Whole electrons as constraints: the propargyl radical (H₂CCCH) as the C2–C3 bond stretches, (7e, 7o)

The model geometry is planar C2v, with these bond lengths in Å: C1–C2 1.37; C2–C3 1.23; C1–H1, C1–H2 1.09; C3–H3 1.07. Angles: C1–C2–C3 180°, C2–C3–H3 180°, H1–C1–C2 121°. From there C2–C3 is set to r = 1.23, 2.5, 3.1 and 3.9 Å, the pieces moving rigidly. At each point H is the Coulomb Hamiltonian of 7 electrons in the 7 active orbitals of a ²B₁ CASSCF/cc-pVDZ solution, with 7 inner orbitals (6 a₁, 1 b₂) kept full. This finite model is defined by its integrals in double precision, and its lower bounds say nothing about the continuum.

The active orbitals are rotated to diagonalize their Löwdin population on one side of the bond, A (C1, C2, H1 and H2), assigned to A if that exceeds ½, and made natural within each side. At 3.9 Å, A has orbitals 1, 2, 3 and 4 of these (C2v labels):
1 (a₁): on C2; C2 2s 66%, C2 2p 34%
2 (b₁): π(C1–C2); C1 2p 53%, C2 2p 46%
3 (b₁): π*(C1–C2); C2 2p 54%, C1 2p 46%
4 (b₂): C2 2p
5 (a₁): on C3; C3 2s 70%, C3 2p 30%
6 (b₁): C3 2pπ
7 (b₂): C3 2p

E(r) is H's lowest doublet eigenvalue, in millihartree (mEh) from −115.349 hartree, and the stretching energy is E(3.9 Å) − E(1.23 Å). Do the density-matrix lower bounds share out fractions of an electron, and what does it buy to forbid that?

Energy bounds are rounded outwards (lower ones down, upper ones up). The gaps and percentages that follow come from the printed numbers.

⟨H⟩ is linear in the one- and two-electron density matrices (the moments), so its minimum under conditions that every state obeys is a lower bound, here certified in interval arithmetic. The minimizing moments are called the optimum. With annihilators a, occupations n = a†a and their total N, ⟨B†B⟩ ≥ 0 for any linear combination B of monomials aa (D), a†a† (Q) or a†a (G). For aaa (T1) or a†aa (T2), the three-electron terms cancel in ⟨B†B + BB†⟩ ≥ 0. With S_z = S = 1/2, the sum rules are ⟨X(N↑ − 4)⟩ = ⟨X(N↓ − 3)⟩ = ⟨XS₊⟩ = 0 for X = 1 or a†a.

A count K, meaning a sum of occupations with integer coefficients, has integer eigenvalues, so ⟨(K − j)(K − j − 1)⟩ ≥ 0 for every whole j. This cut is linear in the moments. It says that if ⟨K⟩ has the fractional part f, then K's variance is at least f(1 − f), where G only asks for 0.

Full CI gives a numerically exact trial state Ψ, and a stretching energy of 244.085 mEh. Each lower bound below is followed by its gap to the trial energy, as a share of that. N_A counts the active electrons on A, and is listed by its mean and variance (rounded and uncertified).
r | E ≤ | N_A in Ψ | E ≥ by DQG | its N_A | E ≥ by DQG+T1+T2 | its N_A
1.23 Å | −0.241 | 3.982, 0.817 | −7.20 (2.9%) | 3.983, 0.784 | −0.889 (0.27%) | 3.982, 0.811
2.5 Å | 293.480 | 3.996, 0.098 | 273.0 (8.4%) | 3.988, 0.086 | 291.585 (0.78%) | 3.997, 0.096
3.1 Å | 250.310 | 4.000, 0.001 | 247.05 (1.3%) | 3.999, 0.003 | 250.295 (0.0061%) | 4.000, 0.001
3.9 Å | 243.844 | 4.000, 0.000 | 241.74 (0.86%) | 3.999, 0.002 | 243.840 (0.0016%) | 4.000, 0.000
At 3.9 Å neither optimum clearly breaks the cut for N_A, but other counts can still be too sharp.

At 3.9 Å, Ψ has the leading weights |2200210⟩ 0.893, |2020210⟩ 0.041, |2200012⟩ 0.031, |0202210⟩ 0.028 (digits are occupations), and the mean occupations 1.94, 1.91, 0.09, 0.06, 1.93, 1.00, 0.07. The DQG optimum has 1.92, 1.90, 0.10, 0.08, 1.93, 1.00, 0.07. A search over coefficients 0 and ±1 now adds, at first one at a time, cuts that are violated by over 0.001 (n with no arrow counts both spins). Each line describes the optimum under the cuts above it, only the first few are shown, and a sum marked ≈ was taken before rounding. From DQG, each line's cut is the best of up to six tried.

From DQG, where E ≥ 241.74:
K = n₁ + n₄ + n₅↓ − n₆ has the mean 1.963 and the variance 0.016, below 0.963×0.037 = 0.036 (in Ψ, 1.962 and 0.041). Imposing ⟨(K − 1)(K − 2)⟩ ≥ 0 gives E ≥ 241.78, with 1.9% of the gap closed.
K = n₁↑ + n₂ + n₃ + n₄ − n₅ − n₆ − n₇ has the mean 0.039 and the variance 0.018, below 0.039×0.961 = 0.037 (in Ψ, 0.032 and 0.031). Imposing ⟨K(K − 1)⟩ ≥ 0 gives E ≥ 242.029, with 14% of the gap closed so far.
K = n₁ + n₃↑ + n₄ has the mean 2.050 and the variance 0.036, below 0.050×0.950 = 0.048 (in Ψ, 2.042 and 0.045). Imposing ⟨(K − 2)(K − 3)⟩ ≥ 0 gives E ≥ 242.125, with 18% of the gap closed so far.
K = n₃↑ + n₅↓ + n₆↑ + n₇↓ − n₃↓ − n₅↑ − n₆↓ − n₇↑ has the mean 0.977 and the variance 0.009, below 0.977×0.023 = 0.022 (in Ψ, 1.000 and 0.000). Imposing ⟨K(K − 1)⟩ ≥ 0 gives E ≥ 242.163, with 20% of the gap closed so far.

At 2.5 Å, the orbitals are 1 [π(C1–C2), b₁], 2 [on C2, a₁], 3 [C2 2p, b₂], 4 [π*(C1–C2), b₁], 5 [on C3, a₁], 6 [C3 2pπ, b₁] and 7 [C3 2p, b₂], with the first 4 on A. Ψ has the leading weights |2110111⟩ 0.792, |0112111⟩ 0.046, |1111111⟩ 0.039, |2010211⟩ 0.039, and the mean occupations 1.85, 1.02, 0.98, 0.15, 1.02, 1.00, 0.99. The DQG optimum has 1.81, 1.20, 0.81, 0.17, 1.10, 0.97, 0.95.

From DQG, where E ≥ 273.0:
K = n₂ + n₅ + n₆ − n₁↓ has the mean 1.195 + 1.100 + 0.968 − 0.906 ≈ 2.356 and, from its terms' variances and covariances, the variance 0.245 + 0.195 + 0.046 + 0.085 + 2(−0.139 − 0.002 − 0.050 − 0.043 − 0.028 + 0.013) ≈ 0.074, below 0.356×0.644 = 0.229 (in Ψ, 2.104 and 0.138). Imposing ⟨(K − 2)(K − 3)⟩ ≥ 0 gives E ≥ 273.4, with 2.0% of the gap closed.
K = n₂ + n₅ + n₇ − n₁↓ has the mean 2.344 and the variance 0.145, below 0.344×0.656 = 0.226 (in Ψ, 2.091 and 0.103). Imposing ⟨(K − 2)(K − 3)⟩ ≥ 0 gives E ≥ 273.56, with 2.7% of the gap closed so far.
K = n₁↑ + n₄↑ − n₅↓ has the mean 0.649 and the variance 0.186, below 0.649×0.351 = 0.228 (in Ψ, 0.700 and 0.230). Imposing ⟨K(K − 1)⟩ ≥ 0 gives E ≥ 273.61, with 3.0% of the gap closed so far.
K = n₂↓ + n₅↓ − n₁↓ has the mean 0.174 and the variance 0.100, below 0.174×0.826 = 0.144 (in Ψ, 0.016 and 0.245). Imposing ⟨K(K − 1)⟩ ≥ 0 gives E ≥ 273.66, with 3.2% of the gap closed so far.

The lower bounds after up to 85 such cuts each (at most 12 a round), with the share of each gap that the cut for N_A alone closes, and that all of them close (– if the search found none violated by over 0.001 at the start, or there was no gap):
r | DQG and cuts | N_A alone | all cuts | DQG+T1+T2 and cuts | N_A alone | all cuts
1.23 Å | −7.16 (2.8%) | – | 0.6% | −0.889 (0.27%) | – | –
2.5 Å | 274.04 (8.0%) | – | 5.1% | 291.585 (0.78%) | – | –
3.1 Å | 247.78 (1.0%) | – | 22% | 250.295 (0.0061%) | – | –
3.9 Å | 242.454 (0.57%) | – | 34% | 243.840 (0.0016%) | – | –

At 3.9 Å, DQG with cuts (19 s, the whole search included) is still looser than DQG+T1+T2 without (4.8 s). In this orbital space the stretching energy is at least 241.74 − (−0.241) = 241.981 mEh by DQG, and at least 243.840 − (−0.241) = 244.081 by DQG+T1+T2.